The saturation field of the Hubbard model on a chain with hexagons and five sites per cell

Spin-½ electrons move on an infinite one-dimensional lattice with sites A, B, C, D and E in each cell. Each cell's bonds, with the far end's cell offset in brackets, are of four types:
  α: A–B, D–A(1)
  β: B–C, D–E
  γ: C–E
  δ: B–B(1), D–D(1)
Coordination numbers are 2 for A, C and E, and 4 for B and D.

  H = −Σ_bonds t T_ij + Σ_sites (U/2) q_i²,

with T_ij = Σ_σ (c†_iσ c_jσ + h.c.) and q_i = n_i − 1. Here t = 1 and U = 4. There is n = 1 electron per site. A field adds −ω times the total Sᶻ. What is the least ω = ω_c at which the state with all spins up is a ground state?

Bounds are rounded outwards (lower ones down, upper ones up), and Lanczos's values of Δ up. Percentages come from the printed bounds.

A lower bound on ω_c. The polarized state cannot hop, and is an eigenstate of H with energy 0 per site. If one flipped spin changes H by Δ, a dilute gas of them wins for ω < −Δ. Apply −S⁻_A + 3 S⁻_B − S⁻_C − 3 S⁻_D + S⁻_E, summed over the cells R with phase exp(ikR) at k = π. Lanczos's recursion from this state has the diagonal elements 0, 4, 2028/509, ≈3.9914, ≈3.9670 and squared couplings 40/3, 1018/105, ≈12.543, ≈9.8551. Numbers marked ≈ are rounded from exact fractions, which the later steps use. Two vectors give Δ = 2 − √(4 + 40/3) ≤ −2.1633, and further ones −2.6002, −2.7769 and −2.8435.
A larger basis has every configuration, up to translation, that H reaches in a few steps from a flip within one site. With 145 of them, the lowest Δ is about −1.615 at k = 0, −1.725 at π/6, −1.951 at π/3, −2.257 at π/2, −2.561 at 2π/3, −2.778 at 5π/6 and −2.856 at π. At k = π the proved bounds are:
steps | configurations | ω_c is at least
1 | 19 | 2.1704
2 | 49 | 2.6075
3 | 95 | 2.7912
4 | 145 | 2.8555
6 | 245 | 2.8808
9 | 395 | 2.8831
12 | 545 | 2.8832
The flip can also fall apart. A hole at k = π changes H by at most −1.1149, and a distant down electron at k = 0 by at most −1.1149, so ω_c ≥ 2.2298, which is no better.

An upper bound. Spread the terms of one cell of H − ωSᶻ over equivalent places in a cluster operator h, or in several (I, II, …). The whole is then a positive sum of symmetric copies of these, so if all spins up is lowest in each, it is an exact ground state. The table has the least ω for which this was proved, with each type of term's total shared equally and with the shares optimized. In equal sharing, each of several clusters counts once for every symmetric copy that it has per cell. The equivalent sites are B ~ D and C ~ E. Sites are named by position, so B1 is site B of cell 1.
row | sites | bonds | equal weights | optimized | excess over 2.8832 | seconds
(a) | C0 E0; A0 B0; B0 C0; B0 B1 | 1γ; 1α; 1β; 1δ | 6.247 | 4.344 | 51% | 0.1
(b) | A0 B0 C0; B0 C0 E0; B0 C0 B1 | 1α 1β; 1β 1γ; 1β 1δ | 6.537 | 4.200 | 46% | 0.3
(c) | B0 C0 E0; B0 A1 B1 | 1β 1γ; 1α 1δ | 5.661 | 4.031 | 40% | 0.1
(d) | A0 B0 C0 E0; B0 C0 E0 B1 | 1α 1β 1γ; 1β 1γ 1δ | 4.937 | 4.144 | 44% | 0.2
(e) | B0 C0 E0 A1 B1 | 1α 1β 1γ 1δ | 4.220 | 3.887 | 35% | 0.2
(f) | A0 B0 C0 E0 B1 | 1α 1β 1γ 1δ | 4.735 | 3.852 | 34% | 0.2
(g) | B0 C0 D0 E0 A1 B1 | 2α 2β 1γ 1δ | 4.945 | 3.676 | 27% | 0.5
(h) | A0 B0 C0 D0 E0 A1 B1 | 3α 2β 1γ 1δ | 5.108 | 3.609 | 25% | 3
(i) | B0 D0 A1 B1 C1 E1 B2 | 2α 1β 1γ 2δ | 6.325 | 3.380 | 17% | 1

Row (a), with sites numbered from 1 as listed, has bonds γ 12 in I, α 12 in II, β 12 in III and δ 12 in IV. At ω = 4.35, take
  h on I = −T_12 − 4.006(Sᶻ_1 + Sᶻ_2)/2.
  h on II = −2 T_12 + 2 q_1² − 0.177 q_2² − 4.35 Sᶻ_1 − 2.393 Sᶻ_2.
  h on III = −2 T_12 − 0.129 q_1² + 4 q_2² − 1.522 Sᶻ_1 − 4.694 Sᶻ_2.
  h on IV = −2 T_12 + 4.306(q_1² + q_2²)/2 − 4.785(Sᶻ_1 + Sᶻ_2)/2.
All spins up has −2.003, −3.3715, −3.108 and −2.3925. With Sᶻ lower by ½, 1, 3/2, … the lowest levels exceed that by about 0.002, 0.003, 2.00, 4.01 on I; 0.05, 0.004, 3.88, 6.74 on II; 0.002, 0.004, 4.23, 6.22 on III; 1.35, 0.003, 3.74, 4.79 on IV. So ω_c ≤ 4.35. The table's 4.344 has a separate certificate, not shown, with less rounded coefficients.

Row (b) has bonds α 12, β 23 in I, β 12, γ 23 in II and β 12, δ 13 in III. At ω = 4.2, take
  h on I = −2 T_12 − 0.027 T_23 + 2 q_1² − 0.11 q_2² − 0.036 q_3² − 4.2 Sᶻ_1 − 2.441 Sᶻ_2 − 0.083 Sᶻ_3.
  h on II = −0.145 T_12 − T_23 − 0.007 q_1² + 0.584 q_2² + 0.214 q_3² − 0.078 Sᶻ_1 − 2.073 Sᶻ_2 − 1.659 Sᶻ_3.
  h on III = −1.828 T_12 − 2 T_13 + 4.02 q_1² + 0.097 q_3² + 3.238 q_2² − 3.37 Sᶻ_1 − 2.511 Sᶻ_3 − 4.585 Sᶻ_2.
All spins up has −3.362, −1.905 and −5.233. The levels exceed that by about 0.00009, 0.0005, 0.01, 0.09, 3.92, 6.72 on I; 0.0002, 0.0004, 0.19, 0.28, 2.27, 3.81 on II; 0.48, 0.0002, 2.62, 3.99, 8.19, 10.47 on III. So ω_c ≤ 4.2.

Row (f) has bonds α 12, β 23, γ 34, δ 25. At ω = 3.86, take
  h = −2 T_12 − 2 T_23 − T_34 − 2 T_25 + 2 q_1² + 3.343 q_2² + 0.657 q_5² + 4.215 q_3² − 0.215 q_4² − 3.86 Sᶻ_1 − 5.097 Sᶻ_2 − 2.623 Sᶻ_5 − 6.639 Sᶻ_3 − 1.081 Sᶻ_4.
All spins up has −9.65. The levels exceed that by about 0.15, 0.009, 0.23, 0.83, 3.18, 4.10, 8.29, 10.20, 16.15, 19.30. So ω_c ≤ 3.86. The table's 3.852 has a separate certificate.

Row (g) has bonds α 35 56, β 12 34, γ 24, δ 16. At ω = 3.68, take
  h = −0.695 T_35 − 1.305 T_56 − 1.667 T_12 − 0.333 T_34 − T_24 − 2 T_16 + 2 q_5² + 1.739 q_1² − 0.102 q_3² + 2.363 q_6² + 3.051 q_2² + 0.949 q_4² − 3.68 Sᶻ_5 − 3.393 Sᶻ_1 − 0.661 Sᶻ_3 − 3.306 Sᶻ_6 − 5.486 Sᶻ_2 − 1.874 Sᶻ_4.
All spins up has −9.2. The levels exceed that by about 0.002, 0.003, 0.12, 0.35, 1.55, 1.97, 4.44, 5.62, 9.35, 11.11, 15.80, 18.40. So ω_c ≤ 3.68. The table's 3.676 has a separate certificate.

Row (i) is best, and equal weights reach only 4.22. Result: 2.8832 ≤ ω_c ≤ 3.38. So no larger complex can lie more than 0.4968 per flip below the best of the trial states. The upper bound comes from row (i), by a separate certificate that is not shown.